A particle in a floor plan of eight rectangles

A · · B
C D E F
G · H ·

The columns are 1, 1, 4 and 1 wide, and the rows, from the top, 1, 4 and 2 high. Bound the lowest eigenvalue λ of the continuum −∇² in the lettered region, with ψ = 0 on its walls. Then bound the probabilities of some well-occupied rectangles.

Bounds, including those on probabilities, are rounded outwards (lower ones down, upper ones up). Gaps and the probabilities' ranges come from the printed bounds.

Enlarging the region lowers λ, so the enclosing 7×7 box gives λ ≥ π²(1/49 + 1/49) ≥ 0.4028. Rounding it into a disc of the same area 40 also lowers it (Faber–Krahn), so λ ≥ 2.4048²π/40 ≥ 0.4542. Along a wall-to-wall chord of length ℓ, the kinetic energy is at least π²/ℓ² per unit probability. Summed over the axis-parallel chords through a point, 1/ℓ² is 1/49 + 1/49 = 2/49 in C; 1/49 + 1/36 = 85/1764 in E; 1/49 + 1/25 = 74/1225 in F; 1/49 + 1/16 = 65/784 in D; 1/36 + 1/16 = 13/144 in H; 1/49 + 1 = 50/49 in A and G; and no less in B. So λ ≥ 2π²/49 ≥ 0.4028.

The inscribed 7×4 rectangle CDEF gives λ ≤ 65π²/784 ≤ 0.8183. A better trial state mixes the normalized ground states of two rectangles, each extended by zero: u₁ on CDEF (7×4, level 0.8183) and u₂ on EH (4×6, level 0.8911). Where they overlap, (∫uᵢuⱼ, ∫∇uᵢ·∇uⱼ) is (0.703, 0.335) for u₁u₂. These are rounded to the safe side, and ψ = 5u₁ + 4u₂ has ∫ψ² ≥ 69.12 and ∫|∇ψ|² ≤ 48.1151, so λ ≤ 0.6962.

Hersch's method gives each shared edge its own number p, and adds p∫ψ² over that edge to the energy on one side and −p∫ψ² on the other, which changes nothing in total. Each rectangle then separates into intervals with these Robin coefficients at their ends (∞ at walls), and λ is at least the lowest rectangle's level. The table gives each interval's two coefficients and its ground state, with rounded constants and coordinates measured within the rectangle, and adds up the exact levels, each rounded down.

rectangle | x ends: ground state | y ends: ground state | level ≥
A | (∞, ∞): sin(πx) | (−3.06, ∞): sinh(3.05(1−y)) | 9.869 − 9.280 = 0.589
B | (∞, ∞): sin(πx) | (−3.06, ∞): sinh(3.05(1−y)) | 9.869 − 9.280 = 0.589
C | (∞, −0.96): sin(0.345x) | (3.05, 3.06): sin(0.676(4−y) + 0.22) | 0.119 + 0.457 = 0.576
D | (0.96, −0.51): sinh(0.186x + 0.20) | (∞, ∞): sin(πy/4) | −0.035 + 0.616 = 0.581
E | (0.51, 0.98): sin(0.482(4−x) + 0.46) | (0.53, ∞): sin(0.578(4−y)) | 0.232 + 0.334 = 0.566
F | (−0.98, ∞): sin(0.244(1−x)) | (∞, 3.06): sin(0.727y) | 0.059 + 0.528 = 0.587
G | (∞, ∞): sin(πx) | (∞, −3.05): sinh(3.05y) | 9.869 − 9.303 = 0.566
H | (∞, ∞): sin(πx/4) | (∞, −0.53): sinh(0.213y) | 0.616 − 0.046 = 0.570

Hence λ ≥ 0.566, set by E and G. Subdividing tightens this. Each row below uses the optimal p on its grid for the lower bound, and Rayleigh–Ritz with piecewise biquadratic functions for the upper one. Graded parts grow as 1:3:5:… from both ends.

parts per side | numbers p | functions | lower | upper | gap/upper | time
1 | 7 | 15 | 0.568 | 0.621 | 8.5% | 9 ms
2 equal | 46 | 93 | 0.575 | 0.612 | 6.0% | 20 ms
4 equal | 220 | 441 | 0.588 | 0.607 | 3.1% | 40 ms
8 equal | 952 | 1905 | 0.5963 | 0.6050 | 1.4% | 0.1 s
8 graded | 952 | 1905 | 0.6003 | 0.6042 | 0.65% | 0.1 s
16 graded | 3952 | 7905 | 0.6028 | 0.6040 | 0.20% | 0.4 s

The certificate's 0.566 closes 75% of the gap between Faber–Krahn's 0.4542 and the upper bound 0.6040.

Add a potential ±v where the ground state has probability P. As a trial state it gives λ(±v) ≤ λ ± vP, so with λ ≤ 0.6040, Hersch's lower bounds on λ(+v) and λ(−v) confine P.

place | v | λ(+v) ≥ | λ(−v) ≥ | proved range of P | best trial state
E | 0.1 | 0.6826 | 0.5201 | 78.6% to 83.9% | 81.4%
H | 0.2 | 0.6197 | 0.5798 | 7.8% to 12.1% | 9.8%
D | 0.2 | 0.6135 | 0.5879 | 4.7% to 8.1% | 6.3%